Sums of squares for the gap of a 5-state chain with a matrix-product ground state

On an infinite chain with the states |0⟩, |1⟩, |2⟩, |3⟩, |4⟩, Ω has amplitudes ⋯A(s₁)A(s₂)⋯, where
A(0) = [[1,0,0], [0,−1,0], [0,0,1]]
A(1) = [[0,1,0], [0,0,−2], [−1,0,0]]
A(2) = [[1,0,0], [0,−1,0], [0,0,−1]]
A(3) = [[0,0,1], [−2,0,0], [0,1,0]]
A(4) = [[1,0,0], [0,2,0], [0,0,−1]]
In H = Σhᵢ, each h projects 2 adjacent sites on the kernel of their density matrix in Ω. Bound the bulk gap Δ.

All bounds are rounded outwards (lower ones down, upper ones up). The percentage width comes from the printed bounds, as does the percentage after “at least”, which is rounded down.

The entries of A(s₁)A(s₂) give the 2-site states that occur in Ω:
(1,1): |00⟩ + |02⟩ + |04⟩ − 2|13⟩ + |20⟩ + |22⟩ + |24⟩ − |31⟩ + |40⟩ + |42⟩ + |44⟩
(1,2): |01⟩ − |10⟩ − |12⟩ + 2|14⟩ + |21⟩ + |33⟩ + |41⟩
(1,3): |03⟩ − 2|11⟩ + |23⟩ + |30⟩ − |32⟩ − |34⟩ + |43⟩
(2,1): 2|03⟩ + 2|11⟩ + 2|23⟩ − 2|30⟩ − 2|32⟩ − 2|34⟩ − 4|43⟩
(2,2): |00⟩ + |02⟩ − 2|04⟩ − 2|13⟩ + |20⟩ + |22⟩ − 2|24⟩ − 2|31⟩ − 2|40⟩ − 2|42⟩ + 4|44⟩
(2,3): 2|01⟩ − 2|10⟩ + 2|12⟩ + 2|14⟩ + 2|21⟩ − 2|33⟩ − 4|41⟩
(3,1): −|01⟩ − |10⟩ − |12⟩ − |14⟩ + |21⟩ − 2|33⟩ + |41⟩
(3,2): |03⟩ − |11⟩ − |23⟩ − |30⟩ − |32⟩ + 2|34⟩ − |43⟩
(3,3): |00⟩ − |02⟩ − |04⟩ − |13⟩ − |20⟩ + |22⟩ + |24⟩ − 2|31⟩ − |40⟩ + |42⟩ + |44⟩
They span 9 of 25 dimensions. Products of length 2 span all 3×3 matrices and 3 sites have exactly 9 zero-energy states. So on any longer stretch those differ only by their end indices, and Ω is the infinite chain's only one. The range of h, split into the parts P that it does not mix, is the orthogonal complement, spanned by these vectors:
P₁: |00⟩ − |22⟩; |02⟩ − |20⟩; |04⟩ − |40⟩; |24⟩ − |42⟩; |00⟩ − |02⟩ + |04⟩ − |24⟩; |00⟩ + |02⟩ − |04⟩ − |44⟩; |02⟩ + 2|13⟩ + |22⟩ + |24⟩ + |44⟩; |02⟩ + |13⟩ − |22⟩ − |24⟩ − 3|31⟩ + |40⟩ − |44⟩
P₂: |10⟩ + |21⟩; |12⟩ + |14⟩ − |21⟩ − |33⟩ + |41⟩; |10⟩ − 2|12⟩ + |14⟩ − |21⟩ − |33⟩ − |41⟩; 3|01⟩ − |14⟩ − |21⟩ − |33⟩ + |41⟩
P₃: |03⟩ + |32⟩; |03⟩ + |11⟩ + |23⟩ + |34⟩ + |43⟩; |03⟩ + |11⟩ − 2|23⟩ − |32⟩ − |34⟩ + |43⟩; |11⟩ + 3|30⟩ − |32⟩ + |34⟩ − |43⟩

The transfer map E(X) = ΣA(s)XA(s)ᵀ is [[3,1,1], [4,6,4], [1,1,3]] on X₁₁,X₂₂,X₃₃ and [[0,−2,−2], [−2,−2,2], [−1,1,−1]] on X₁₂,X₂₃,X₃₁ (likewise transposed). From (x + 2)²(x − 2)²(x − 8)(x² + x − 8)² = 0 its top eigenvalue is λ = 8, with left eigenvector L = diag(1, 1, 1) and right R = diag(1, 4, 1). The next in modulus is −3.37, so the correlation length is 1.16.

One site has density matrix [[6,0,4,0,−8], [0,9,0,0,0], [4,0,6,0,−6], [0,0,0,9,0], [−8,0,−6,0,18]]/48. A single mode Σₓe^(ikx)(Oₓ − ⟨O⟩)Ω is orthogonal to Ω, so Δ is at most its energy f/S, where f and S are the Fourier sums over all x of ⟨O₀†HOₓ⟩ and of the connected Cₓ = ⟨O₀†Oₓ⟩. The 9 best distinct bounds from the |s⟩⟨t|, with k the best multiple of π/2 or π/3 for each O:
O | ⟨O⟩ | C₀, C₁, C₂ | f | k | S | Δ ≤
|1⟩⟨0| | 0 | 1/8, −7/384, 23/3072 | 0.11362 + 0.014049 cos k | π | 3/16 | 0.532
|1⟩⟨1| | 3/16 | 39/256, −1/256, −1/1024 | 0.1915 − 0.07836 cos k | 0 | 109/768 | 0.798
|1⟩⟨2| | 0 | 1/8, −1/384, 3/1024 | 0.1136 + 0.01953 cos k | π | 13/96 | 0.695
|1⟩⟨3| | 0 | 3/16, 5/96, 5/768 | 0.1759 + 0.06112 cos k | 0 | 0.3154 | 0.752
|1⟩⟨4| | 0 | 3/8, −1/384, 27/1024 | 0.3142 + 0.06583 cos k | π | 131/288 | 0.547
|2⟩⟨4| | −1/8 | 23/64, 1/32, 1/128 | 0.521 − 0.0658 cos k | 0 | 85/192 | 1.03
|4⟩⟨0| | −1/6 | 7/72, 11/576, 11/2304 | 0.1162 + 0.01107 cos k | 0 | 4/27 | 0.860
|4⟩⟨1| | 0 | 3/16, −1/384, 27/1024 | 0.1852 + 0.03002 cos k | π | 77/288 | 0.581
|4⟩⟨2| | −1/8 | 7/64, 1/32, 1/128 | 0.1162 + 0.01338 cos k | 0 | 37/192 | 0.673
Optimizing a plane wave of one tensor B that replaces the A's on 1, 2, 3 sites (36, 180, 900 parameters, 8 s) gives Δ ≤ 0.184, 0.170, 0.168 at k = π.

Lower bounds. Let εₘ be the least nonzero level of m consecutive terms with open ends. Terms more than 1 apart commute, so their products are ≥ 0, and ‖h‖ ≤ 1. Squaring the block and adding its translates, as Knabe did, then gives Δ ≥ (mεₘ − 1)/(m − 1), which no length below makes positive. More flexibly, a semidefinite program makes Σᵢⱼhᵢhⱼ/(m − |i − j|) − γΣhᵢ/m + Y⊗1 − 1⊗Y ≥ 0 on the block, where Y acts on the excited states of m − 1 terms, within each class of strings that they connect. Over all translates Y cancels and only distant products are missing, so H² ≥ γH and Δ ≥ γ.
m | largest matrix | εₘ ≥ | unknowns in Y | γ | seconds
2 | 47 | 0.1456 | 56 | fails (≈ −0.58) | 0.07
3 | 219 | 0.1786 | 2322 | 0.122 | 7

What mattered at m = 3. Each version of that inequality is limited by a worst block state (uncertified), whose products at distance 0, 1, … add up to about the best γ, in units of its energy. With Y = 0 it has 23, 54, 23% of its energy on successive terms (averaged over degenerate states), whereas Y forces equal shares.
version | % of its energy in the leading parts of h | products by distance | γ
Y = 0 | P₁: 41.2, P₂: 29.4, P₃: 29.4 | 1.000, −1.248, 0.085 | none
no products beyond distance 1 | P₁: 62, P₂: 19, P₃: 19 | 1.000, −1.281 | none
full | P₁: 52, P₂: 24, P₃: 24 | 1.000, −0.955, 0.077 | 0.122
The best trial state puts 52, 24, 24% of its energy in P₁, P₂, P₃ (averaged over 2 degenerate ones).

So 0.122 ≤ Δ ≤ 0.168, a width of 27% of the upper bound. The level ε₃ exceeds Δ by at least 6.3%. A ring of 6 sites has gap 0.170 (uncertified), but these bounds are for the infinite chain.